A parabolic quantum dot with Dresselhaus coupling in a magnetic field

An electron in the continuum plane has H = ½π² + 4.5r² + (1/3)(σ_xπ_x − σ_yπ_y) − 0.25σ_z, with π = p + 1.25(−y, x) for a field B = 2.5, Pauli matrices σ and ħ = m = e = 1. Enclose E, the lowest level with J = L_z − σ_z/2 = −3/2.

Bounds, including intermediate ones, are rounded outwards (lower ones down, upper ones up). Relative gaps and percentages come from the printed numbers.

The Fock–Darwin frequencies are Ω = √(9 + 1.5625) = 3.25 and Ω ± B/2 = 4.5 and 2. With n₊ and n₋ circular quanta, L_z = n₊ − n₋ and the energy is 3.25 + 4.5n₊ + 2n₋ − 0.25σ_z. The coupling raises n₊ while turning ↓ to ↑, with the squared element (1/3·4.5)²(n₊ + 1)/3.25 = (9/13)(n₊ + 1), and raises n₋ while turning ↑ to ↓, with (16/117)(n₋ + 1). The sector is a chain with energies aᵢ and bonds bᵢ from i to i + 1:
i | n₊, n₋, spin | aᵢ | bᵢ²
0 | 0, 1, ↑ | 5 | 32/117
1 | 0, 2, ↓ | 7.5 | 9/13
2 | 1, 2, ↑ | 11.5 | 16/39
3 | 1, 3, ↓ | 14 | 18/13
4 | 2, 3, ↑ | 18 | 64/117
5 | 2, 4, ↓ | 20.5 | 27/13
6 | 3, 4, ↑ | 24.5 | 80/117

Read as a gauge field, the coupling costs 1/9, and the diamagnetic inequality gives H ≥ 3 − 1/9 − 0.25 = 95/36. Completing a square on each mode instead leaves 3.25 + 0.25 − 2/13 for ↓ and 3.25 − 0.25 − 8/117 for ↑, so H ≥ 343/117.

Cutting the chain gives upper bounds. For lower bounds, Cauchy–Schwarz trades each bond b of the tail for shifts −w and −b²/w of its two sites. If the tail then stays above ε, there are at most as many levels below ε as negative pivots dᵢ = aᵢ − ε − bᵢ²/dᵢ₊₁.

Keep 3 sites, with w alternating between 0.046 and 0.11 from b₂ on. Site 3 becomes 14 − 0.11 − (16/39)/0.046 ≥ 4.971382, and site 4 becomes 18 − 0.046 − (18/13)/0.11 ≥ 5.366587. Every two sites these rise by 3.5 and 0.21. At ε = 4.890762:
  d₂ = 6.609238 − 0.046 ≈ 6.56324
  d₁ = 2.609238 − (9/13)/6.56324 ≈ 2.5037554
  d₀ = 0.109238 − (32/117)/2.5037554 ≈ 0.00000038
With no negative pivots, E ≥ 4.890762. The plain cut at ε = 4.890794 has
  d₂ = 6.609206
  d₁ = 2.609206 − (9/13)/6.6092 ≈ 2.504457
  d₀ = 0.109206 − (32/117)/2.504457 ≈ −0.0000010
With one negative pivot, E ≤ 4.890794.

Keep 5 sites, with w alternating between 0.036 and 0.11 from b₄ on. Site 5 becomes 20.5 − 0.11 − (64/117)/0.036 ≥ 5.19531813865, and site 6 becomes 24.5 − 0.036 − (27/13)/0.11 ≥ 5.58288111888. Every two sites these rise by 2.7 and 0.21. At ε = 4.89076265548:
  d₄ = 13.10923734452 − 0.036 ≈ 13.073237
  d₃ = 9.10923734452 − (18/13)/13.073237 ≈ 9.00332514
  d₂ = 6.60923734452 − (16/39)/9.00332514 ≈ 6.5636701342
  d₁ = 2.60923734452 − (9/13)/6.5636701342 ≈ 2.503761645993
  d₀ = 0.10923734452 − (32/117)/2.503761645993 ≈ 0.0000000000060
With no negative pivots, E ≥ 4.89076265548. The plain cut at ε = 4.89076265648 has
  d₄ = 13.10923734352
  d₃ = 9.10923734352 − (18/13)/13.109237 ≈ 9.00361599
  d₂ = 6.60923734352 − (16/39)/9.00361599 ≈ 6.5636716052
  d₁ = 2.60923734352 − (9/13)/6.5636716052 ≈ 2.503761668631
  d₀ = 0.10923734352 − (32/117)/2.503761668631 ≈ −0.0000000000063
With one negative pivot, E ≤ 4.89076265648.

In exact arithmetic, with gaps relative to the oscillator energy 3.25:
sites | first w | lower | upper | relative gap | seconds
1 | 0.11 | 4.88 | 5.01 | 0.040 | 0.03
2 | 0.11 | 4.8905 | 4.8951 | 0.0014 | 0.04
3 | 0.046 | 4.890762 | 4.890794 | 9.8e-6 | 0.04
4 | 0.11 | 4.89076264 | 4.89076302 | 1.2e-7 | 0.04
5 | 0.036 | 4.89076265548 | 4.89076265648 | 3.1e-10 | 0.04

The eigenstate's weights on sites 0 to 4 are about 0.9575, 0.0418, 6.7e-4, 3.4e-6 and 2.8e-8 (uncertified). They give ⟨σ_z⟩ ≈ 0.916. Second-order perturbation theory from site 0 gives 5 − (32/117)/2.5 ≈ 4.890598, which is below the best lower bound by 0.0051% of 3.25.

The lowest level at six values of J:
J | without the coupling | lower | upper
3/2 | 8 | 7.67809 | 7.67810
1/2 | 3.5 | 3.33302 | 3.33303
−1/2 | 3 | 2.94417 | 2.94418
−3/2 | 5 | 4.89076 | 4.89077
−5/2 | 7 | 6.83946 | 6.83947
−7/2 | 9 | 8.79006 | 8.79007
Of these, J = −1/2 is the lowest. Any other J has n₊ ≥ 2 or n₋ ≥ 4, so its quanta carry at least 8. Completing squares with a share 0.15 of that energy absorbs the coupling, and leaves at least 3.25 + 0.85·8 + min(0.25 − (2/13)/0.15, −0.25 − (8/117)/0.15) ≥ 9.274, so J = −1/2 is the ground state.